Delsarte–Yudin and Cohn–Woo three-point bounds for 41 particles on the sphere S¹³ with the Coulomb repulsion 1/r

N = 41 classical particles lie on the unit sphere in ℝ¹⁴, and r is the chord between two. The energy E sums 1/r over all 820 pairs, and E₀ is its minimum.

Bounds are rounded outwards (lower ones down, upper ones up). The percentages that pairs and triples leave or close come from the printed bounds, and shares of the slack are rounded so that they add up.

With t = x·y = 1 − r²/2, a pair has f(t) = 1/(2 − 2t)^(1/2). The zonal polynomials of S¹³ are P₁ = t, P₂ = (14t² − 1)/13, P₃ = (16t³ − 3t)/13, P₄ = (96t⁴ − 32t² + 1)/65, … By the addition theorem, each structure factor S_k = 1 + (2/41) Σ_pairs P_k(t) is a sum of squares. For h = Σ c_k P_k,
E = 840.5 c₀ − 20.5 h(1) + Σ_pairs (f − h) + 20.5 Σ_(k≥1) c_k S_k,
so E₀ ≥ 840.5 c₀ − 20.5 h(1) if h ≤ f and c₁, c₂, … ≥ 0.

Where should h touch f? The uniform moments are ⟨t^j⟩ = 0, 1/14, 0, 3/224, … If S₁ to S_m vanished, a particle's 40 partners would have Σ t^j = 41⟨t^j⟩ − 1 = −1, 27/14, −1, −101/224, … up to j = m. Rule m, the Gauss or Radau quadrature for these sums, puts w partners at each root t of a polynomial. As f's derivatives are nonnegative, its Hermite interpolant there is an h ≤ f. Each has c_k ≥ 0, and proves E₀ ≥ 20.5 Σ w f. The last column is the rule's own 1 + Σ w P_(m+1)(t), which no real configuration can make negative. All entries are calculated from the unrounded t and w.
m | polynomial | t (w) | f(t) | lower bound | S_(m+1)
1 | 40t + 1 | −1/40 (40) | 0.6984 | 572.71 | −2.1
2 | (t + 1)(42t − 1) | −1 (1.91), 0.024 (38.09) | 0.5000, 0.7157 | 578.42 | −1.1
3 | 28t² + 14t − 1 | −0.563 (5.64), 0.063 (34.36) | 0.5655, 0.7306 | 580.033 | 1.5
At m = 4, the rule has a root outside (−1, 1). Rule 3 has S₅ = 1.3, S₆ = 0.79, S₇ = 0.97, S₈ = 1.0, S₉ = 1.0, and nothing negative up to k = 16, so by duality those degrees add nothing.

For an explicit h of degree 3, round the nodes to −0.6, −0.6, 0.1, 0.1 (doubled where h is tangent). Calculated unrounded and shown to 6 decimals, f's divided differences are
order 0: 0.559017, 0.559017, 0.745356, 0.745356
order 1: 0.174693, 0.266199, 0.414087
order 2: 0.130723, 0.211269
order 3: 0.115066
h = 0.559017 + 0.174693(t + 0.6) + 0.130723(t + 0.6)² + 0.115066(t + 0.6)²(t − 0.1)
= 0.70675 + 0.359176t + 0.257295t² + 0.115066t³
= 0.725129 + 0.380751 P₁ + 0.238917 P₂ + 0.093491 P₃.
Here f − h = (t + 0.6)²(t − 0.1)² f⁽⁴⁾(ξ)/24 ≥ 0, h(1) = 1.43829 and E₀ ≥ 579.98.

Could real particles follow rule 3? Call its shells A, B. The polynomials ℓ_a = Σ ℓ_ak P_k that are 1 on shell a and 0 on the others are 0.1011 − 1.5954 P₁, 0.8989 + 1.5954 P₁. Sums of their products would be uniform averages, so a pair in shell c, at t, would carry 41 Σ ℓ_ak ℓ_bk P_k(t)/n_k − ℓ_a(1)δ_bc − ℓ_b(1)δ_ac triangles with the other sides a and b, where n_k = 1, 14 counts harmonics. The table uses the unrounded t and ℓ.
ab on c | Gram determinant | count
AA on A | −0.31 | −0.792
AB on A | 0.401 | 5.433
BB on A | 0.67 | 28.926
AA on B | 0.401 | 0.892
AB on B | 0.67 | 4.749
BB on B | 0.988 | 28.61
The count is negative for AA on A. About one particle, each of its B partners would see others at azimuthal cosines −0.57 (×4.749), 0.06 (×28.61), so (from the unrounded values) their structure factors on S¹² would start 0, 0, 0.16, 1.48, 1.25, 0.79.

For three distinct particles x, y, z let u = x·y, v = x·z, p = y·z − uv and q = (1 − u²)(1 − v²). The zonal polynomials of the azimuths about x become Q₀ = 1, Q₁ = p, Q₂ = (13p² − q)/12, Q₃ = (5p³ − pq)/4, Q₄ = (85p⁴ − 30p²q + q²)/56, Q₅ = (323p⁵ − 170p³q + 15pq²)/168, … Averaged over triples, M_k[i, j] = 39⟨u^i v^j Q_k⟩ + ⟨u^(i+j) (1 − u²)^k⟩ is positive semidefinite, by the same addition theorem, and the Gram determinant requires q ≥ p². A semidefinite program adds this up to total degree D, and interval arithmetic verifies its bound.
D | moments | nearest shells t (w) with w > 0.06, uncertified | lower bound | seconds
6 | 22 | −1 (0.1), −0.55 (5.4), 0.01 (11), 0.09 (23.4) | 580.091 | 0.1
8 | 40 | −0.67 (3.1), −0.26 (4.8), 0.07 (31.8), 0.44 (0.2) | 580.319 | 0.7
10 | 66 | −1 (0.1), −0.67 (3), −0.32 (1.6), −0.01 (23.7), 0.17 (11.6) | 580.385 | 0.6
12 | 101 | …, −0.91 (0.1), −0.64 (3.6), −0.23 (0.3), −3×10⁻⁵ (28.9), 0.21 (7.1) | 580.412 | 3.9
14 | 146 | −1 (0.1), −0.64 (3.7), 0 (29.5), 0.22 (6.7) | 580.413 | 5.0
16 | 203 | −1 (0.1), −0.64 (3.7), 0 (29.5), 0.22 (6.7) | no gain | 7.6

The best of 1000 numerical descents has, numerically, 7 kinds of site, with t from −0.813 to 0.314. Its verified energy gives 580.413 ≤ E₀ ≤ 580.541. Random positions average 598.22, so the correlation energy (the amount that the upper bound saves) is 17.68. Pairs alone leave 2.9% of the correlation energy. Triples close 11.4% of that at D = 6, 56.3% at D = 8, 69.3% at D = 10, 74.6% at D = 12, 74.8% at D = 14 and 74.8% at D = 16, leaving 0.72%.

At D = 8 the gain over pairs (uncertified) falls to 49% without M₀, 20% without M₁ and 55% without M₂. It stays above 95% without any one of q ≥ p², M₃ and M₄. At D = 14, S₁ to S₅ are 0, 0.0033, 0.0063, 1.7, 0.94 in the relaxed optimum (where 0 means under 10⁻⁴) and 1.9×10⁻⁹, 0.0025, 0.023, 1.8, 0.82 in the trial. On the trial, the certificate's slack comes from penalized triangles (69%), M₂ (15%), pairs off the contacts (9%), M₁ (7%) and smaller terms (under 1%). No pair's slack can exceed the gap, so interval bounds on it show that a ground state has every r ≥ 0.38.